Is there a gap in a qubit chain with the moves 0001 ↔ 0100 and 0101 ↔ 1010?

Each site of an infinite chain has the states |0⟩, |1⟩, and H = Σhᵢ, where hᵢ acts on 4 consecutive sites as P₁ + P₂ + (1/2)P₃, with orthogonal projectors on
P₁: 2|0001⟩ − 3|0100⟩
P₂: 2|0101⟩ − |1010⟩
P₃: the span of |0110⟩, |0111⟩, |1110⟩
Bound Δ, the infimum of the positive spectrum over all finite defects and domain walls between zero-energy states.

All bounds are rounded outwards (lower ones down, upper ones up). The percentage width comes from the printed bounds, as does the percentage after “at least”, which is rounded down.

The moves conserve the count N(1). Up to period 3, the repeating patterns on which no term acts are 0 and 1.

Upper bounds. H maps a finite defect in such patterns only to other shapes and positions of it, and any positive level among these is at least Δ (z is the Bloch phase per step, tried at ±1). A search of hundreds of defects for low levels gave these examples:
- …111 010 111… only hops, in steps of 1. On it 5H = 10 − 2z − 2z⁻¹. At z = 1 this is 6/5.
- …111 000… cannot move. On it H = 1/2.
- …000 1 000… only hops, in steps of 2. On it 13H = 13 − 6z − 6z⁻¹. At z = 1 this is 1/13.

On 5 sites, h₁+h₂ splits the strings on which it acts into connected classes:
00001 00100 (and 2 more with this spectrum): [[4,−6], [−6,9]]/13, eigenvalues 0, 1
00101 01010 10001 10100: [[52,−26,0,0], [−26,65,0,−26], [0,0,20,−30], [0,−26,−30,58]]/65, characteristic polynomial x(x − 1)(325x² − 650x + 228), eigenvalues 0, (65 − √1261)/65, 1, (65 + √1261)/65
00110 (and 9 more with this spectrum): 1/2
01011 10101 11010: [[4,−2,0], [−2,5,−2], [0,−2,1]]/5, eigenvalues 0, 3/5, 7/5
01110: 1

On 7 sites, h₁+h₂+h₃+h₄ has these lowest classes:
0000011 0001001 0001100 0100001 0100100: [[8,−12,0,0,0], [−12,26,0,−12,0], [0,0,21,0,−12], [0,−12,0,26,−12], [0,0,−12,−12,36]]/26, eigenvalues 0.0119, 0.416, 0.759, 1.40, …
the 9 strings connected to 0000101: eigenvalues 0.00719, 0.213, 7/13, 0.713, …
0000110 0010010 (and 1 more with this spectrum): [[21,−12], [−12,18]]/26, characteristic polynomial 26x² − 39x + 9, eigenvalues (39 − 3√65)/52, (39 + 3√65)/52
the 12 strings connected to 0001011: eigenvalues 0.0195, 0.263, 0.387, 0.616, …
0001101 0010110 0100101 0101010 0110001 0110100 1000110 1010010: [[105,0,−60,0,0,0,0,0], [0,169,0,−52,0,0,0,0], [−60,0,194,−52,0,0,0,0], [0,−52,−52,260,0,−52,0,−52], [0,0,0,0,105,−60,0,0], [0,0,0,−52,−60,181,0,0], [0,0,0,0,0,0,105,−60], [0,0,0,−52,0,0,−60,116]]/130, eigenvalues 0.312, 0.516, 0.567, 1.02, …
0101101 1001011 1010101 1011010 1100011 1101001: [[169,0,−52,0,0,0], [0,104,−52,0,0,0], [−52,−52,260,−52,0,−52], [0,0,−52,91,0,0], [0,0,0,0,40,−60], [0,0,−52,0,−60,116]]/130, eigenvalues 0.0250, 0.480, 0.755, 1.06, …

Lower bounds. Let εₘ be the least nonzero level of m consecutive terms with open ends. Terms more than 3 apart commute, so their products are ≥ 0, and ‖h‖ ≤ 1. Squaring the block and adding its translates, as Knabe did, then gives Δ ≥ (mεₘ − 3²)/(m − 3), which no length below makes positive. More flexibly, a semidefinite program makes Σᵢⱼhᵢhⱼ/(m − |i − j|) − γΣhᵢ/m + Y⊗1 − 1⊗Y ≥ 0 on the block, where Y acts on the excited states of m − 1 terms, within each class of strings that they connect. Over all translates Y cancels and only distant products are missing, so H² ≥ γH and Δ ≥ γ.
m | largest matrix | εₘ ≥ | in the class of | unknowns in Y | γ | seconds
4 | 12 | 0.00718 | 0000101 | 98 | fails (≈ −0.83) | 0.08
5 | 20 | 0.00833 | 00001101 | 320 | 0.0769230 | 0.7
6 | 33 | 0.00356 | 000000101 | – | not run | 0.07
7 | 60 | 0.00367 | 0000000101 | – | not run | 0.1
8 | 111 | 0.00157 | 00000000101 | – | not run | 0.2
9 | 191 | 0.00158 | 000000000101 | – | not run | 0.4

What mattered at m = 5. Each version of that inequality is limited by a worst block state (uncertified), whose products at distance 0, 1, … add up to about the best γ, in units of its energy. With Y = 0 it has ≈0, 49, ≈0, 7, 44% of its energy on successive terms, whereas Y forces equal shares.
version | % of its energy in the leading parts of h | products by distance | γ
Y = 0 | P₁: 95, P₃: 5 | 0.975, ≈0, −0.252, −1.934, ≈0 | none
no products beyond distance 3 | P₁: 100 | 1.0000, ≈0, −0.9231, ≈0 | 0.0769230
full | P₁: 100 | 1.0000, ≈0, −0.9231, ≈0, ≈0 | 0.0769230

So 0.0769230 ≤ Δ ≤ 1/13, a width of under 0.001% of the upper bound. The level ε₉ ≤ 0.00159, with 40, 12, 33, 7, 5, 2, 1, <1, <1% of its energy on successive terms, lies at least 97% below Δ: the ends put it inside the bulk gap.